A waveguide of width 3 with two bulges

x | 0 | 1 | 2 | 5 | 9 | 13 | 15 | 16 | 22
ceiling | 3 | 5 | 5 | 6 | 6 | 5 | 6 | 4 | 3
floor | 0 | 0 | 0 | 0 | 0 | 0 | 0 | 0 | 0

Two hard walls run straight between these heights, and level beyond them. Bound the eigenvalues λₙ of −∇² below the continuum.

Bounds are rounded outwards (lower ones down, upper ones up), and all levels with the potential V are rounded down. Gaps and percentages come from the printed numbers, and those over 300% keep two significant digits.

The continuum's edge is π²/9 = 1.096623. A cross-section of width w costs at least V = π²/w², so the lowest level of −f″ + Vf is a lower bound. Trial states f(x) times the local transverse ground state instead see W = V + (π²(a² + ab + b²)/3 + (a − b)²/4)/w², where a and b are the floor's and ceiling's slopes. So every level of −f″ + Wf is an upper bound (Born–Huang).

x | w | a, b | Ww²
0 to 1 | 3 to 5 | 0, 2 | 7π²/3 + 1 = 24.03
1 to 2 | 5 | 0, 0 | π² = 9.870
2 to 5 | 5 to 6 | 0, 1/3 | 28π²/27 + 1/36 = 10.26
5 to 9 | 6 | 0, 0 | π² = 9.870
9 to 13 | 6 to 5 | 0, −1/4 | 49π²/48 + 1/64 = 10.09
13 to 15 | 5 to 6 | 0, 1/2 | 13π²/12 + 1/16 = 10.75
15 to 16 | 6 to 4 | 0, −2 | 7π²/3 + 1 = 24.03
16 to 22 | 4 to 3 | 0, −1/6 | 109π²/108 + 1/144 = 9.968

At the energy edge − κ², the solution that decays on the left starts with f′/f = κ. By Sturm, a level lies lower exactly if f has a node or ends with f′/f < −κ. In unit steps, integrate with each step's least V at κ = 0.89, and with its largest W at κ = 0.86. The integration carries unrounded values.

to x | w there | least V | f′/f | largest W | f′/f
1 | 5 | 0.395 | 0.524 | 2.670 | 1.481
2 | 5 | 0.395 | 0.406 | 0.395 | 0.617
3 | 16/3 | 0.347 | 0.320 | 0.411 | 0.417
4 | 17/3 | 0.307 | 0.244 | 0.361 | 0.297
5 | 6 | 0.274 | 0.171 | 0.320 | 0.199
6 | 6 | 0.274 | 0.120 | 0.274 | 0.095
7 | 6 | 0.274 | 0.080 | 0.274 | 0.008
8 | 6 | 0.274 | 0.045 | 0.274 | −0.076
9 | 6 | 0.274 | 0.014 | 0.274 | −0.175
10 | 23/4 | 0.274 | −0.016 | 0.305 | −0.277
11 | 11/2 | 0.299 | −0.023 | 0.334 | −0.417
12 | 21/4 | 0.326 | −0.001 | 0.366 | −0.699
13 | 5 | 0.358 | 0.051 | 0.404 | −2.096
14 | 11/2 | 0.326 | 0.069 | 0.430 | node
15 | 6 | 0.274 | 0.036 | 0.356 | –
16 | 4 | 0.274 | 0.005 | 1.502 | –
17 | 23/6 | 0.617 | 0.287 | 0.678 | –
18 | 11/3 | 0.672 | 0.490 | 0.741 | –
19 | 7/2 | 0.734 | 0.606 | 0.814 | –
20 | 10/3 | 0.806 | 0.682 | 0.897 | –
21 | 19/6 | 0.888 | 0.745 | 0.994 | –
22 | 3 | 0.984 | 0.809 | 1.108 | –

The first ends above −0.89 with no node, so no level is below 0.3045. The second has a node, so λ₁ ≤ 0.3571. These and finer steps give these levels, where with V only the first is a bound:

step | levels with V | with W
1 | 0.3207, 0.4218, 0.5507, 0.7279, 0.9001, 1.0372 | 0.3485, 0.5122, 0.7076, 0.9223, 1.0231
1/4 | 0.3278, 0.4408, 0.5739, 0.7543, 0.9270, 1.0631 | 0.3409, 0.4902, 0.6667, 0.8667, 0.9885
1/32 | 0.3299, 0.4469, 0.5821, 0.7636, 0.9358, 1.0715 | 0.3388, 0.4842, 0.6559, 0.8519, 0.9791

Cutting off a lead 1.5 widths down with a Robin wall of coefficient κ leaves a tail that costs at least its threshold minus κ². So λₙ is at least the smaller of that and the cut region's n-th level, which finite elements bound by Lehmann–Goerisch. The same functions, with tails that decay at the rate κ, give upper bounds. Binding is the edge minus the upper bound.

n | κ | lower | upper | binding/edge | gap/binding
1 | 0.8721 | 0.335883 | 0.335884 | 69.4% | 0.00013%
2 | 0.7927 | 0.468034 | 0.468036 | 57.3% | 0.00032%
3 | 0.6912 | 0.618653 | 0.618656 | 43.6% | 0.00063%
4 | 0.5419 | 0.802853 | 0.802858 | 26.8% | 0.0017%
5 | 0.3757 | 0.955431 | 0.955436 | 12.9% | 0.0035%
6 | 0.05513 | 1.093573 | 1.093580 | 0.28% | 0.23%

Neumann cuts at x = 0 and 22 leave level 7 at or above 1.208, so exactly six levels lie below the edge. Of the binding energies of the first six, in steps of 1/32, V gives 101%, 103%, 108%, 113%, 114% and 830%, and W gives 100%, 97%, 92%, 83%, 83% and nothing.